Three bosons on a ring with a barrier

Three bosons (ħ = m = 1) move in the continuum on a ring of circumference 6, with −3 ≤ x ≤ 3, in the potential v(x) = χ[−0.25, 0.25], where χ is 1 on its interval and 0 elsewhere. They have the softened dipolar repulsion w(r) = 2/(r² + 0.5625)^(3/2) along the chord r = (6/π)|sin(πΔx/6)|. E is the lowest level without flux. What does a flux Φ of half a quantum do?

Bounds, including those on w and one-particle levels, are rounded outwards (lower ones down, upper ones up). Tabulated gaps come from the printed numbers.

The lowest one-particle levels are:
Φ | orbital | free wavenumber | energy to first order in v | certified at least
0 | 1 | 0 | 0 + 0.083 | 0.057
0 | 2, 3 | ±(1/3)π | 0.548 + 0.083 ± 0.080 | 0.551, 0.704
0 | 4, 5 | ±(2/3)π | 2.193 + 0.083 ± 0.069 | 2.207, 2.351
½ | 1, 2 | ±(1/6)π | 0.137 + 0.083 ± 0.082 | 0.137, 0.269
Dropping w gives E ≥ 3 × 0.057 = 0.171, and w ≥ w(6/π) ≥ 0.231 for each of three pairs raises that to 0.864.

A preliminary trial state gives E ≤ 2.63. Bazley's inequality w ≥ P[P(w + c)⁻¹P]⁻¹P − c holds for any projection P and shift c > 0. If P keeps the orbital products with energy under the cutoff 2.63 + 3c, all others stay at or above 2.63, and a finite matrix gives the bound. Projected singly, the pairs in the orbitals (1,1,1), even or odd under exchange, would trade means for harmonic means:
pair | number | ⟨w⟩ | 1/⟨1/(w + 0.7)⟩ − 0.7
(1,1) even | 3 | 1.325 | 0.741
First order is about 0.171 + 3 × 1.325 ≈ 4.146. The cutoff 4.73 keeps 24 states and gives 2.603. The best trial state's main configurations in the first eight orbitals have these uncertified weights.
orbitals | energy | in that matrix's lowest state | in the best trial state
(1,1,1) | 3 × 0.057 = 0.171 | 0.6491 | 0.6204
(1,2,2) | 0.057 + 2 × 0.551 = 1.159 | 0.1287 | 0.1313
(1,3,3) | 0.057 + 2 × 0.704 = 1.465 | 0.0716 | 0.0754
(1,1,3) | 2 × 0.057 + 0.704 = 0.818 | 0.0752 | 0.0743
(2,3,4) | 0.551 + 0.704 + 2.207 = 3.462 | 0.0313 | 0.0368
(2,2,5) | 2 × 0.551 + 2.351 = 3.453 | 0.0163 | 0.0211
(3,3,5) | 2 × 0.704 + 2.351 = 3.759 | 0.0098 | 0.0127
all others | – | 0.0180 | 0.0280

Rayleigh–Ritz gives upper bounds, and gaps are relative to w's effect, 2.45.
c | cutoff | states | lower | upper | gap | time
0.7 | 4.73 | 24 | 2.603 | 2.673 | 2.9% | 50 ms
2 | 8.63 | 59 | 2.6220 | 2.6260 | 0.16% | 50 ms
5 | 17.63 | 158 | 2.62422 | 2.62451 | 0.012% | 60 ms
10 | 32.63 | 390 | 2.624384 | 2.624411 | 0.0011% | 0.13 s
20 | 62.63 | 970 | 2.624388 | 2.624409 | 0.00086% | 0.87 s
At the fixed cutoff 32.63, c = 0.5 gives 2.624351, c = 5 gives 2.624379, c = 10 gives 2.624384 and c = 11 gives only the omitted states' 32.63 − 3 × 11 = −0.37. Altogether 2.624388 ≤ E ≤ 2.624409. Even without w, the enclosures of the orbital energies would leave a gap of 1.3×10⁻⁵.

The same method encloses the other state.
state | bound without w | main orbitals and weight | lower | upper | minus E
lowest level at Φ = ½ | 0.411 | (1,2,2), 43% | 2.961318 | 2.961338 | [0.336909, 0.336950]
The flux raises the ground state by between 0.336909 and 0.336950.

Other repulsions give:
w | ground state at Φ = 0 | at Φ = ½ | shift
0.2/(r² + 0.5625)^(3/2) | [0.53108, 0.53110] | [0.84583, 0.84584] | [0.31473, 0.31476]
0.5/(r² + 0.5625)^(3/2) | [0.97901, 0.97904] | [1.32639, 1.32641] | [0.34735, 0.34740]
1/(r² + 0.5625)^(3/2) | [1.60393, 1.60396] | [1.95473, 1.95476] | [0.35077, 0.35083]
3/(r² + 0.5625)^(3/2) | [3.48453, 3.48456] | [3.80930, 3.80933] | [0.32474, 0.32480]